Temple's bound for H₉⁸⁺ as a piece of the square lattice

Nuclei 1–9, each of charge 1, are fixed in the xy plane at (0,0), (0,1), (1,1), (2,1), (2,2), (2,3), (3,3), (4,3) and (4,4), in units of 0.8. An electron in ℝ³, at distances r₁, …, r₉ from them, has H = −½Δ − 1/r₁ − … − 1/r₉ in atomic units. We enclose its ground energy E from a trial function's mean ⟨H⟩ and variance σ².

Bounds are rounded outwards (lower ones down, upper ones up), and gaps come from the printed numbers. Each basis's ⟨H⟩ and Eckart's numerator are rounded up, and ρ and Eckart's denominator down.

The point group C₂h makes the sites within {1,9}, {2,8}, {3,7} and {4,6} equivalent. The distances, which the sums use unrounded, are
site | to 1,9 | to 2,8 | to 3,7 | to 4,6 | to 5 | others' charge/distance, summed | ⟨H⟩ in its 1s orbital
1 | 4.53 | 0.8, 4 | 1.13, 3.39 | 1.79, 2.88 | 2.26 | 4.25 | −4.03
2 | 0.8, 4 | 3.58 | 0.8, 2.88 | 1.6, 2.26 | 1.79 | 5.00 | −4.46
3 | 1.13, 3.39 | 0.8, 2.88 | 2.26 | 0.8, 1.79 | 1.13 | 5.91 | −5.04
4 | 1.79, 2.88 | 1.6, 2.26 | 0.8, 1.79 | 1.6 | 0.8 | 5.66 | −5.01
5 | 2.26 (×2) | 1.79 (×2) | 1.13 (×2) | 0.8 (×2) | – | 6.27 | −5.35

The ground state has no node, so the group leaves it unchanged, and all trial functions below are invariant too. If ρ is at most the next level of that symmetry, then ⟨(H−E)(H−ρ)⟩ ≥ 0, so E ≥ ⟨H⟩ − σ²/(ρ − ⟨H⟩) once ⟨H⟩ < ρ. Birman–Schwinger with N Sturmian shells on each of the 9 sites and a bounded tail certifies these floors under the first three such levels:
N | lowest | second | third | time
2 | −8.22 | −7.61 | −6.66 | 30 ms
4 | −6.62 | −5.39 | −4.01 | 40 ms
6 | −6.44 | −4.95 | −3.63 | 0.1 s
8 | −6.41 | −4.85 | −3.57 | 0.4 s
11 | −6.397 | −4.816 | −3.543 | 4.0 s
So take ρ = −4.82.

As a first trial function u, add up
e^(−3rᵢ²) for i = 1,9;
−e^(−0.4rᵢ²) + e^(−3rᵢ²) for i = 2,8;
2e^(−0.4rᵢ²) + 6e^(−3rᵢ²) for i = 3,7;
−3e^(−0.4rᵢ²) + 5e^(−3rᵢ²) for i = 4,6;
6e^(−0.4r₅²) + 10e^(−3r₅²).
With T = −½Δ and V = T − H, normalized u has ⟨T⟩ = 1.77, ⟨V⟩ = 8.05, ‖Tu‖² = 8.02, 2⟨Tu,Vu⟩ = 35.81 and ⟨V²⟩ = 69.58. So ⟨H⟩ is in [−6.28, −6.27] and σ² = ‖Hu‖² − ⟨H⟩² ≈ 8.02 − 35.81 + 69.58 − 39.39, from unrounded integrals, is at most 2.41, which gives E ≥ −6.28 − 2.41/1.45 ≥ −7.95.

Now give each site Gaussians with exponents 0.08×2.5ʲ, j = 0–31 for s, 1–10 for p, 1–6 for d and 2–4 for f, and keep their combinations of that symmetry; the interval integrals take 59 s. Temple uses the Ritz vector, and Lehmann's bound is Temple's maximized over the basis, which grows in j or in angular momentum, whichever gives the smaller σ². The split is the percentage of σ² within 0.06 of a site, from 0.06 to 0.6, and beyond 0.6 (uncertified).
basis | size | ⟨H⟩ | σ² ≤ | split | Temple | Lehmann | its gap/(−E)
s, j≤3 | 20 | −6.310 | 1.87 | 35/53/12 | −7.57 | −7.47 | 18%
s, j≤6 | 35 | −6.386 | 0.748 | 79/19/2 | −6.87 | −6.84 | 7.1%
s, j≤10 | 55 | −6.387 | 0.191 | 63/30/7 | −6.51 | −6.51 | 1.9%
s, j≤15 | 80 | −6.3874 | 0.0849 | 19/65/16 | −6.442 | −6.434 | 0.73%
sp, j≤15 | 160 | −6.3914 | 0.0216 | 61/29/10 | −6.406 | −6.405 | 0.21%
sp, j≤20 | 185 | −6.39144 | 0.00985 | 15/63/22 | −6.3978 | −6.3970 | 0.087%
spd, j≤20 | 275 | −6.391826 | 0.00138 | 94/4/2 | −6.39271 | −6.39269 | 0.014%
spd, j≤25 | 300 | −6.391826 | 0.000220 | 63/26/11 | −6.39197 | −6.39196 | 0.0021%
spd, j≤31 | 330 | −6.3918262 | 9.62×10⁻⁵ | 16/60/24 | −6.391888 | −6.391876 | 0.00078%
spdf, j≤31 | 378 | −6.3918269 | 6.09×10⁻⁵ | 18/59/23 | −6.391866 | −6.391863 | 0.00056%
In the last row Temple's bound is 6.09×10⁻⁵/1.57 ≈ 3.9×10⁻⁵ under ⟨H⟩, and beats the Sturmian floor −6.397.

Raising the top exponent from 7.3×10⁶ to 7.1×10⁸ divides σ² by 6.3 and lifts Temple's bound by 0.00074, while the unrounded ⟨H⟩ moves by less than 10⁻⁹. A missing cusp costs variance in proportion to (charge × ψ)² at the site. The best ψ has |ψ| = 0.10 at {1,9}, |ψ| = 0.21 at {2,8}, |ψ| = 0.51 at {3,7}, |ψ| = 0.56 at {4,6} and |ψ| = 0.83 at {5}, which, counting every site, predicts shares of 1%, 5%, 27%, 32% and 35%; within 0.06 of the sites, the row spd, j≤20 has 1%, 4%, 27%, 33% and 35%.

Leaving out some of the 378 functions moves the two unrounded bounds as follows:
left out | ⟨H⟩ rises by | Lehmann falls by
j>10 | 6.1×10⁻⁶ | 0.077
exponents up to 0.2 | 2.2×10⁻⁶ | 1.2×10⁻⁵
p | 0.00015 | 0.0045
d | 0.00025 | 0.0030
f | 7.0×10⁻⁷ | 1.4×10⁻⁵
those on {1,9} | 0.00028 | 0.00074
those on {2,8} | 0.00085 | 0.0019
those on {3,7} | 0.0056 | 0.035
those on {4,6} | 0.0072 | 0.061
those on {5} | 0.0071 | 0.025

The second level's floor from N = 2, −7.61, is under E itself and can't serve as ρ. With ρ = −5.39 from N = 4, Temple's last gap would be 6.1×10⁻⁵ in place of 3.9×10⁻⁵. Ignoring symmetry, ρ couldn't exceed the first excited level, about −5.628 (uncertified), which would widen the gap at least 2.0-fold. Lehmann's method with two levels under ρ = −3.55 gives E ≥ −6.391847. Its floor for the second level of this symmetry, with the second Ritz value, puts that level in [−4.804492, −4.804440], which is [1.587334, 1.587407] above E. By Eckart's inequality, at most (⟨H⟩ − E)/(ρ − E) ≤ 2.1×10⁻⁵/1.57 ≤ 1.4×10⁻⁵ of the last Ritz vector's squared norm lies outside the true state. Altogether −6.391847 ≤ E ≤ −6.3918269.